Closed-walk bounds for the Γ-matrix Kitaev model on a four-coordinated hexagonal net

Spins 3/2, each with five anticommuting Hermitian matrices Γ that square to 1, sit on an infinite four-coordinated hexagonal net. Its 3D cell has six sites (A1 to A6), and A2(1,1,1) is A2 shifted by (1,1,1) cells. Each cell's twelve bonds are equivalent, with K = 1: A1–A2, A1–A2(1,1,1), A1–A3, A1–A3(0,1,1), A2–A6, A2–A6(−1,0,−1), A3–A4, A3–A4(1,0,−1), A4–A5, A4–A5(−1,−1,1), A5–A6, A5–A6(0,1,−1).
A site uses a different Γ for each of its bonds in H = Σ K ΓᵢΓⱼ. Bound the ground-state energy per site, e, without assuming a flux sector.

Bounds are rounded outwards (lower ones down, upper ones up). Gaps come from the printed bounds.

Kitaev's mapping turns H into free Majorana fermions with conserved bond signs uᵢⱼ = −uⱼᵢ = ±1. For the best signs, e = −⟨|ε|⟩/2, averaged over the eigenvalues ε of Mᵢⱼ = iKuᵢⱼ. Row sums show |ε| ≤ 4. The moments μₙ = ⟨εⁿ⟩ count closed walks, and odd loops cancel against their reverses. Let w₁, w₂, w₃, w₄, w₅, w₆ be the mean product of iu around these loops, from −1 (π flux) to 1:
w₁: A1–A2–A6–A5–A4–A3, two hexagons a cell
w₂: A4–A5–A6(0,1,−1)–A5(0,1,−1)–A4(0,1,−1)–A5(−1,0,0)–A6(−1,0,0)–A5(−1,−1,1), six octagons a cell
w₃: A1–A2–A6–A5–A4(1,1,−1)–A3(0,1,0)–A1(0,1,0)–A2(0,1,0)–A6(0,1,0)–A2(1,1,1), twelve decagons a cell
w₄: A1–A3–A4–A3(−1,0,1)–A4(−1,0,1)–A5(−1,0,1)–A4(0,1,0)–A5(0,1,0)–A6(0,1,0)–A2(1,1,1), twelve decagons a cell
w₅: A1–A2–A6(−1,0,−1)–A5(−1,0,−1)–A6(−1,1,−2)–A2(0,1,−1)–A6(0,1,−1)–A5–A4–A3, twelve decagons a cell
w₆: A1–A3–A4–A5–A4(1,1,−1)–A3(0,1,0)–A1(0,1,0)–A2(0,1,0)–A6(0,1,0)–A2(1,1,1), twelve decagons a cell
With ΣK² = 4 at A1,
  μ₂ = 4
  μ₄ = 28
  μ₆ = 232 + 4w₁
  μ₈ = 2092 + 96w₁ + 16w₂
  μ₁₀ = 19864 + 1620w₁ + 480w₂ + 40w₃ + 40w₄ + 40w₅ + 40w₆

Cauchy–Schwarz gives e ≥ −√μ₂/2 ≥ −1.0000. An even polynomial that touches t = |ε| from above at 1 and 3 uses more:
  171 + 235t² − 23t⁴ + t⁶ − 384t = (t − 1)²(t − 3)²(19 + 8t + t²) ≥ 0.
Averaging gives 384⟨|ε|⟩ ≤ 699 + 4w₁, which is at most 703, at w₁ = 1. So e ≥ −703/768 > −0.9154.

For a trial sector, take u = 1 along each bond as listed, but −1 on A2–A6(−1,0,−1), A1(0,1,0)–A2(0,1,0), A3(0,1,0)–A4(1,1,−1) and A4(0,1,0)–A5(0,1,0), repeated by (1,2,0), (1,0,0) and (0,0,1). Then w₁ = 0, w₂ = −1, w₃ = 0, w₄ = 0, w₅ = 0 and w₆ = 1, and this sector has μ₄ = 28 and μ₆ = 232. Hölder's inequality gives e ≤ −√(μ₂³/μ₄)/2 ≤ −0.7559, and polynomials under |ε| of degree 8, 12 and 32 give −0.8319, −0.8600 and −0.8793. An uncertified band sum is −0.8821.

Any even polynomial above |ε| on [0, 4] bounds e from below once every loop is given its worst flux. A linear program picks one of each degree, and Sturm's theorem checks it. An entry keeps the bound of an earlier polynomial, of the same or a lower degree, where that is higher. The last two columns describe the uncertified optimum, and like the gap they use the loop relations.
degree | loop types | e ≥ | with loop relations | relative gap to −0.8793 | touches at t | w₁, w₂, w₃, w₄
2 | 0 | −1.0000 | −1.0000 | 14% | 2.0 | –
4 | 0 | −0.9533 | −0.9533 | 8.4% | 1.7, 4.0 | –
6 | 1 | −0.9110 | −0.9110 | 3.6% | 1.2, 3.0 | 1
8 | 2 | −0.9049 | −0.9049 | 2.9% | 1.1, 2.8, 4.0 | 1, −1
10 | 6 | −0.8981 | −0.8947 | 1.8% | 0.9, 2.3, 3.3 | 1, −0.28, 1, −0.28
12 | 29 | −0.8981 | −0.8924 | 1.5% | 0.8, 2.2, 3.2, 4.0 | 1, −0.33, 0.33, 0.33
14 | 113 | −0.8981 | −0.8898 | 1.2% | 0.8, 2.0, 2.8, 3.3 | 0.51, −0.40, 0.30, 0.30
Loops of types 1 and 2 merge into one of type 5, whose sign is their product. That relation requires w₁ − w₂ + w₅ ≤ 1. Without the relations, the optimum at degree 10 has w₁ = 1, w₂ = −1 and w₅ = 1, which makes the left side 3.

The best lower bound is the table's entry for degree 14 with loop relations, from a separate polynomial that isn't printed. So −0.8898 ≤ e ≤ −0.8793. The 0.0105 between the bounds is too wide for this energy argument to fix the sign of w₁, w₂ or w₃. Only w₁, w₂ and w₃ were tested in this way.